Closed-walk bounds for the Γ-matrix Kitaev model on the stacked square-hexagon-dodecagon lattice, K = (3, 1, 2, 1)

Spins 3/2, each with five anticommuting Hermitian matrices Γ that square to 1, sit on the infinite stacked square-hexagon-dodecagon lattice (identical layers directly above each other). Its 3D cell has twelve sites (A1 to A12), and A10(−1,1,0) is A10 shifted by (−1,1,0) cells. Each cell's 30 bonds form four symmetry classes:
class 1, K₁ = 3: A1–A4, A2–A3, A5–A6, A7–A9, A8–A11, A10–A12 (in a layer, making dimers)
class 2, K₂ = 1: A1–A2, A3–A4, A5–A11, A6–A8, A7–A10, A9–A12 (in a layer, making dimers)
class 3, K₃ = 2: A1–A5, A2–A10(−1,1,0), A3–A8(0,1,0), A4–A9, A6–A7, A11–A12(−1,0,0) (in a layer, making dimers)
class 4, K₄ = 1: A1–A1(0,0,1), A2–A2(0,0,1), A3–A3(0,0,1), A4–A4(0,0,1), A5–A5(0,0,1), A6–A6(0,0,1), A7–A7(0,0,1), A8–A8(0,0,1), A9–A9(0,0,1), A10–A10(0,0,1), A11–A11(0,0,1), A12–A12(0,0,1) (between layers, making chains)
A site uses a different Γ for each of its bonds in H = Σ K ΓᵢΓⱼ. Bound the ground-state energy per site, e, without assuming a flux sector.

Bounds are rounded outwards (lower ones down, upper ones up), and any percentage after “over” down. Gaps come from the printed bounds.

Kitaev's mapping turns H into free Majorana fermions with conserved bond signs uᵢⱼ = −uⱼᵢ = ±1. For the best signs, e = −⟨|ε|⟩/2, averaged over the eigenvalues ε of Mᵢⱼ = iKuᵢⱼ. Row sums show |ε| ≤ 8. The moments μₙ = ⟨εⁿ⟩ count closed walks, and odd loops cancel against their reverses. Let w₁, w₂, w₃, w₄ be the mean product of iu around these loops, from −1 (π flux) to 1:
w₁: A1–A4–A4(0,0,1)–A1(0,0,1), six squares a cell
w₂: A1–A2–A3–A4, three squares a cell
w₃: A1–A5–A5(0,0,1)–A1(0,0,1), six squares a cell
w₄: A1–A2–A2(0,0,1)–A1(0,0,1), six squares a cell
With ΣK² = 16 at A1,
  μ₂ = 16
  μ₄ = 412 + 36w₁ + 18w₂ + 16w₃ + 4w₄
  μ₆ = 12472 + 2376w₁ + 1188w₂ + 1296w₃ + 360w₄ + 1428v
where −1 ≤ v ≤ 1 averages the 92 further loops a cell that 6 steps can trace.

Cauchy–Schwarz gives e ≥ −√μ₂/2 ≥ −2.0000. An even polynomial that touches t = |ε| from above at 3 and 6 uses more:
  32076 + 6075t² − 108t⁴ + t⁶ − 26244t = (t − 3)²(t − 6)²(99 + 18t + t²) ≥ 0.
Averaging gives 26244⟨|ε|⟩ ≤ 97252 − 1512w₁ − 756w₂ − 432w₃ − 72w₄ + 1428v, which is at most 101452, at w₁ = −1, w₂ = −1, w₃ = −1, w₄ = −1 and v = 1. So e ≥ −25363/13122 > −1.9329.

For a trial sector, take u = 1 along each bond as listed, but −1 on A7–A9, A3–A3(0,0,1), A4–A4(0,0,1), A5–A5(0,0,1), A7–A7(0,0,1), A10–A10(0,0,1), A11–A11(0,0,1), A10(0,1,0)–A12(0,1,0), A3(0,1,0)–A8(0,2,0), A4(0,1,0)–A9(0,1,0), A1(0,1,0)–A1(0,1,1), A3(0,1,0)–A3(0,1,1), A6(0,1,0)–A6(0,1,1), A9(0,1,0)–A9(0,1,1), A10(0,1,0)–A10(0,1,1) and A11(0,1,0)–A11(0,1,1), repeated by (1,0,0), (1,−2,0) and (0,0,1). Then w₁ = −1, w₂ = −1, w₃ = −1 and w₄ = 0, and this sector has μ₄ = 342 and μ₆ = 8668. Hölder's inequality gives e ≤ −√(μ₂³/μ₄)/2 ≤ −1.7303, and polynomials under |ε| of degree 8 and 32 give −1.9021 and −1.9174. An uncertified band sum is −1.9175.

Any even polynomial above |ε| on [0, 8] bounds e from below once every loop is given its worst flux. A linear program picks one of each degree, and Sturm's theorem checks it. An entry keeps the bound of an earlier polynomial, of the same or a lower degree, where that is higher. The last two columns describe the uncertified optimum, and like the gap they use the loop relations.
degree | loop types | e ≥ | with loop relations | relative gap to −1.9174 | touches at t | w₁, w₂, w₃, w₄
2 | 0 | −2.0000 | −2.0000 | 4.3% | 4.0 | –
4 | 4 | −1.9628 | −1.9628 | 2.4% | 3.8, 8.0 | −1, −1, −1, −1
6 | 14 | −1.9301 | −1.9248 | 0.39% | 3.0, 5.3 | −1, −1, −1, −1
8 | 56 | −1.9301 | −1.9242 | 0.35% | 3.0, 5.3, 8.0 | −1, −1, −1, −1
10 | 334 | −1.9301 | −1.9228 | 0.28% | 2.8, 3.9, 5.4 | −1.00, −1.00, −1.00, −1.00
The 7376 loop relations at degree 10 are among the linear inequalities that follow when two loops' signs fix that of a third.

The best lower bound is the table's entry for degree 10 with loop relations, from a separate polynomial that isn't printed. So −1.9228 ≤ e ≤ −1.9174. At degree 10 with the loop relations, w₁ ≥ −0.86 would force e ≥ −1.9170, so over 93% of those squares have π flux; and w₂ ≥ −0.68 would force e ≥ −1.9172, so over 84% of those squares have π flux; and w₃ ≥ −0.71 would force e ≥ −1.9172, so over 85% of those squares have π flux. Only w₁, w₂ and w₃ were tested in this way.